Ising model on the stuffed honeycomb lattice, with J₁, J₁′, J₂, J₃ and J₃′

The infinite stuffed honeycomb lattice consists of the integer points (x, y), of type A where x − y is divisible by 3 and B elsewhere, with metric R² = x² + xy + y². Each site has a spin σ = ±1, and H = Σ J σᵢσⱼ, counting each pair once, with couplings labelled by symmetry class.

class | R² | example | pairs per site
1 | 1 | (0,0) to (1,0), A–B | 2
1′ | 1 | (1,0) to (0,1), B–B | 1
2 | 3 | (2,0) to (0,1), B–B | 2
3 | 4 | (0,0) to (2,0), A–B | 2
3′ | 4 | (−1,0) to (1,0), B–B | 1

Bound the ground-state energy per site, E₀, for (J₁, J₁′, J₂, J₃, J₃′) = (3, −3, 1, −1, 1), (3, 1, 2, 1, −1), (5, −2, −1, −3, 1), (20, 19, 4, 3, 3) and (10, 1, 7, 6, 7).

With spatial averages C = ⟨σᵢσⱼ⟩, the energy per site is E = 2J₁C₁ + J₁′C₁′ + 2J₂C₂ + 2J₃C₃ + J₃′C₃′. An inequality that holds in every state of a small cluster can be averaged over all the cluster's symmetry images. That makes it a linear constraint on these moments in any configuration, periodic or not. Below, a, b, c, … are the values on a cluster's sites, in order, and brackets give the classes of their pairs. Each step adds a constraint that the last optimum violates, and minimizes E again. The steps were picked from a wider search, with the final certificate known.

For (3, −3, 1, −1, 1), E = 6C₁ − 3C₁′ + 2C₂ − 2C₃ + C₃′. Term by term, E ≥ −14 at the moments (C₁, C₁′, C₂, C₃, C₃′) = (−1, 1, −1, 1, −1).
On the straight row a (0,0), b (1,0), c (2,0) [ab in class 1; bc in 1′; ac in 3], ⟨(a+b−c)²⟩ = 3 + 2C₁ − 2C₁′ − 2C₃ ≥ 1, as the sum is odd, so L₁ = 1 + C₁ − C₁′ − C₃ ≥ 0. It was −2 at the last optimum; now linear programming gives E ≥ −10 at (−1, 1, −1, −1, −1).
On the triangle a (−1,0), b (0,0), c (0,1) [ab, bc in 1; ac in 2], (a+b+c)² ≥ 1 gives L₂ = 1 + 2C₁ + C₂ ≥ 0. It was −2; now E ≥ −6 at (−1, 1, 1, −1, −1).
On (−1,0), (0,0), (1,0) [ab, bc in 1; ac in 3′], (a+b+c)² ≥ 1 gives L₃ = 1 + 2C₁ + C₃′ ≥ 0. It was −2, but (0, 1, −1, 0, −1) still reaches −6.
On (1,0), (2,0), (0,1) [ab, ac in 1′; bc in 2], (b+c−a)² ≥ 1 gives L₄ = 1 − 2C₁′ + C₂ ≥ 0. It was −2; now E ≥ −5 at (0, 0, −1, 1, −1).
On (0,0), (2,0), (0,2) [ab, ac in 3; bc in 3′], (b+c−a)² ≥ 1 gives L₅ = 1 − 2C₃ + C₃′ ≥ 0. It was −2; now E ≥ −14/3 at (−1/3, 1/3, −1/3, 1/3, −1/3).
The certificate is E + 14/3 = (5/3)L₁ + (4/3)L₂ + (5/6)L₃ + (2/3)L₄ + (1/6)L₅, in which no term is negative. From above, a search of periodic cells suggests σ = −1 only where 4x − y ≡ 0, 1, 2, 3, 5, 10 mod 12 (12-site cell). Per cell 16 of 24, 4 of 12, 16 of 24, 8 of 24 and 8 of 12 pairs are antiparallel, which matches the optimum, so E₀ = −14/3.
Relative to the ordering energy (a uniformly random configuration’s energy minus this one’s), 14/3, the gap went 200%, 114%, 29%, 29%, 7.1%, 0, and dropping one constraint reopens it to 71% (L₁), 50% (L₂), 29% (L₃), 29% (L₄) or 7.1% (L₅). As C₁ = −1/3 + (1/3)L₁ + (1/6)L₂ + (1/6)L₃ − (1/6)L₄ − (1/6)L₅, any configuration within ε of E₀ has −1/3 − ε ≤ C₁ ≤ −1/3 + (1/5)ε.

For (3, 1, 2, 1, −1), E = 6C₁ + C₁′ + 4C₂ + 2C₃ − C₃′. With L₁ to L₅, E ≥ −8 at (0, −1, −1, −1, 1).
On (0,0), (2,0), (0,1) [ac in 1; bc in 2; ab in 3], (a+b+c)² ≥ 1 gives L₆ = 1 + C₁ + C₂ + C₃ ≥ 0. It was −1; now E ≥ −6 at (−1, −1, 1, −1, 1).
On (−1,0), (1,0), (0,1) [bc in 1′; ac in 2; ab in 3′], (b+c−a)² ≥ 1 gives L₇ = 1 + C₁′ − C₂ − C₃′ ≥ 0. It was −2, but (0, −1, −1, 0, 1) still reaches −6.
On (2,0), (0,1), (1,2) [all pairs in class 2], (a+b+c)² ≥ 1 gives L₈ = 1 + 3C₂ ≥ 0. It was −2; now E ≥ −16/3 at (−1/3, −1, −1/3, −1/3, 1/3).
On (0,0), (1,0), (0,1) [ab, ac in 1; bc in 1′], (a+b+c)² ≥ 1 gives L₉ = 1 + 2C₁ + C₁′ ≥ 0. It was −2/3, but (−1/3, −1/3, −1/3, −1/3, 1) still reaches −16/3.
On a (1,−1), b (0,0), c (1,0), d (2,0), e (0,1) [ab, bc, be in 1; ac, cd, ce in 1′; ad, ae, de in 2; bd in 3], ⟨(a+b+c+d+e)²⟩ = 5 + 6C₁ + 6C₁′ + 6C₂ + 2C₃ ≥ 1, so L₁₀ = 2 + 3C₁ + 3C₁′ + 3C₂ + C₃ ≥ 0. It was −4/3; now E ≥ −5 at (−1/2, 0, 0, −1/2, 1).
The certificate is E + 5 = (7/4)L₂ + (7/4)L₆ + (1/4)L₇ + (1/4)L₁₀ + (3/4)(1 − C₃′). Take σ = −1 only at (0,0), (3,0), (0,1), (1,1), (2,1), (0,3), with periods (2,2), (−2,4) (12-site 2×2 cell). Per cell 18 of 24, 6 of 12, 12 of 24, 18 of 24 and 0 of 12 pairs are antiparallel, which matches the optimum, so E₀ = −5.
Relative to the ordering energy, 5, the gap went 60%, 20%, 20%, 6.7%, 6.7%, 0, and dropping one constraint reopens it to 20% (L₂), 20% (L₆) or 6.7% (L₁₀). Dropping just L₇ costs nothing. For general couplings the multipliers are (5J₁ − J₁′ − 2J₂ − 3J₃)/4 on L₂, (J₁ − J₁′ − 2J₂ + 9J₃)/4 on L₆, (3J₁ + J₁′ − 6J₂ + 3J₃)/4 on L₇, (J₁′ + 2J₂ − J₁ − J₃)/4 on L₁₀ and (6J₂ − 3J₁ − J₁′ − 3J₃ − 4J₃′)/4 on (1 − C₃′). Varying J₂ alone, the proof holds for 3/2 ≤ J₂ ≤ 13/6. Below 3/2 the structure is beaten by σ = +1 on type A and σ = −1 on type B, with moments (−1, 1, 1, −1, 1).

For (5, −2, −1, −3, 1), E = 10C₁ − 2C₁′ − 2C₂ − 6C₃ + C₃′. With L₁ to L₁₀, E ≥ −10 at (−1/2, 0, 1, 1/2, 0).
On the sites of L₆, (a−b+c)² ≥ 1 gives L₁₁ = 1 + C₁ − C₂ − C₃ ≥ 0. It was −1; now E ≥ −8 at (−1/2, 0, 0, 1/2, 0).
On a (1,0), b (2,0), c (0,1), d (1,1), e (2,1), f (0,2) [ad, bd, cd, de, df in 1; ab, ac, be, cf in 1′; ae, af, bc, ef in 2; bf, ce in 3′], ⟨(a+b+c+2d+e+f)²⟩ = 9 + 20C₁ + 8C₁′ + 8C₂ + 4C₃′ ≥ 1, so L₁₂ = 2 + 5C₁ + 2C₁′ + 2C₂ + C₃′ ≥ 0. It was −1/2; now E ≥ −39/5 at (−3/5, 1/5, 1/5, 1/5, 1/5).
On the centred hexagon a (1,0), b (2,0), c (0,1), d (1,1), e (2,1), f (0,2), g (1,2) [ad, bd, cd, de, df, dg in 1; ab, ac, be, cf, eg, fg in 1′; ae, af, bc, bg, cg, ef in 2; ag, bf, ce in 3′], ⟨(a+b+c+3d+e+f+g)²⟩ = 15 + 36C₁ + 12C₁′ + 12C₂ + 6C₃′ ≥ 1, so L₁₃ = 7 + 18C₁ + 6C₁′ + 6C₂ + 3C₃′ ≥ 0. It was −4/5; now E ≥ −23/3 at (−2/3, 1/3, 1/3, 0, 1/3).
The certificate is E + 23/3 = 3L₁ + (1/2)L₃ + 3L₁₁ + (1/6)L₁₃. Take σ = −1 only where x − y ≡ 0, 2, 4, 5, 7, 9 mod 12 (12-site cell). Per cell 20 of 24, 4 of 12, 8 of 24, 12 of 24 and 4 of 12 pairs are antiparallel, which matches the optimum, so E₀ = −23/3.
Relative to the ordering energy, 23/3, the gap went 30%, 4.3%, 1.7%, 0, and dropping one constraint reopens it to 17% (L₁), 12% (L₃), 30% (L₁₁) or 1.7% (L₁₃). The simpler choice of σ = −1 only where x + y ≡ 0 mod 2 (6-site cell) has moments (−1/3, −1/3, −1/3, 1, 1), so the certificate's nonzero term is L₃ = 4/3, and it lies (1/2)·(4/3) = 2/3 above the lower bound.

For (20, 19, 4, 3, 3), E = 40C₁ + 19C₁′ + 8C₂ + 6C₃ + 3C₃′. With L₁ to L₁₃, E ≥ −24 at (−1/3, −1/3, 1/3, −1, −1/3).
On the sites of L₁, (a+b+c)² ≥ 1 gives L₁₄ = 1 + C₁ + C₁′ + C₃ ≥ 0. It was −2/3; now E ≥ −21 at (−1/2, 0, 0, −1/2, 2/3).
The certificate is E + 21 = (5/4)L₂ + (13/2)L₉ + (1/4)L₁₀ + L₁₃ + (23/4)L₁₄. Take σ = −1 only where 4x − y ≡ 0, 1, 3, 6, 9, 11 mod 12 (12-site cell). Per cell 18 of 24, 6 of 12, 12 of 24, 18 of 24 and 2 of 12 pairs are antiparallel, which matches the optimum, so E₀ = −21.
Relative to the ordering energy, 21, the gap went 14%, 0, and dropping one constraint reopens it to 7.9% (L₉), 1.6% (L₁₀), 2.9% (L₁₃) or 14% (L₁₄). Dropping just L₂ costs nothing. For general couplings the multipliers are (3J₁ − 3J₁′ + 2J₂ + 3J₃ − 5J₃′)/4 on L₂, (J₁ + J₁′ − 2J₂ − 3J₃ − 3J₃′)/2 on L₉, (J₁′ + 2J₂ − J₁ − J₃ − J₃′)/4 on L₁₀, J₃′/3 on L₁₃ and (J₁ − J₁′ − 2J₂ + 9J₃ + J₃′)/4 on L₁₄. Varying J₃′ alone, the proof holds for 0 ≤ J₃′ ≤ 4. Below 0 the structure is beaten by σ = −1 only at (0,0), (3,0), (0,1), (1,1), (2,1), (0,3), with periods (2,2), (−2,4) (12-site 2×2 cell), with moments (−1/2, 0, 0, −1/2, 1). Above 4 it is beaten by σ = −1 only at (1,0), (2,0), (0,1), (1,2), with periods (3,0), (0,3) (9-site √3×√3 cell), with moments (−1/3, −1/3, 1/3, −1/3, −1/3).

For (10, 1, 7, 6, 7), E = 20C₁ + C₁′ + 14C₂ + 12C₃ + 7C₃′. With L₁ to L₁₄, E ≥ −178/9 at (0, −1/9, −1/3, −2/3, −1).
On the sites of L₅, (a+b+c)² ≥ 1 gives L₁₅ = 1 + 2C₃ + C₃′ ≥ 0. It was −4/3; now E ≥ −52/3 at (−1/3, 1/3, −1/3, −1/3, −1/3).
On a (0,−1), b (1,−1), c (−1,0), d (0,0), e (1,0), f (2,0), g (−1,1), k (0,1), l (0,2), add these lines, whose means follow the arrows:
  3(ad + bd + cd + dg) + 2(de + dk) → 16C₁
  ab + ac + cg − (ef + ek + kl) → 0, in class 1′
  ae + ag + bc + bf + bk + ck + eg + el + fk + gl → 10C₂
  df + dl → 2C₃
  ak + bg + ce → 3C₃′
Over 2⁹ states the least sum is −9, so L₁₆ = 9 + 16C₁ + 10C₂ + 2C₃ + 3C₃′ ≥ 0. It was −4/3; now E ≥ −161/10 at (−4/15, 1/10, −1/3, −2/5, −1/5).
On a (2,−1), b (0,0), c (1,0), d (2,0), e (−1,1), f (0,1), g (1,1), k (2,1), l (0,2), m (1,2), add:
  3cg + 2(bc + be + gl) + ad + dg + gk + gm − (ac + bf + fg) → 10C₁
  cd + dk + km + lm − (cf + fl) − 2ef → 0, in class 1′
  2(ce + cl + el) + ck + df + dm + fm + kl → 11C₂
  3(af + bl) + 2eg + ak + bd → 10C₃
  cm + dl + fk → 3C₃′
  2bg − (ab + ag) → 0, in a further class 2′, with R² = 3
  am + bk + bm − al − 2ae → 0, in a further class 4, with R² = 7
Over 2¹⁰ states the least sum is −10, so L₁₇ = 10 + 10C₁ + 11C₂ + 10C₃ + 3C₃′ ≥ 0. It was −14/15; now E ≥ −47/3 at (−1/2, 1/3, 0, −1/2, 0).
The certificate is E + 47/3 = (1/6)L₁₃ + (11/4)L₁₅ + (3/4)L₁₆ + (1/2)L₁₇. Take σ = −1 only at (1,0), (2,0), (0,1), (2,1), (3,1), (1,3), with periods (2,2), (−2,4) (12-site 2×2 cell). Per cell 18 of 24, 4 of 12, 12 of 24, 18 of 24 and 6 of 12 pairs are antiparallel, which matches the optimum, so E₀ = −47/3.
Relative to the ordering energy, 47/3, the gap went 26%, 11%, 2.8%, 0, and dropping one constraint reopens it to 0.53% (L₁₃), 1.3% (L₁₅), 0.61% (L₁₆) or 2.8% (L₁₇). The simpler choice of σ = −1 only at (1,0), (2,0), (0,1), (0,2), with periods (3,0), (0,3) (9-site √3×√3 cell) has moments (−1/3, 1/9, −1/3, −1/3, 1/9), so the certificate's nonzero term is L₁₅ = 4/9, and it lies (11/4)·(4/9) = 11/9 above the lower bound.

The searches whose results were kept took 1 s.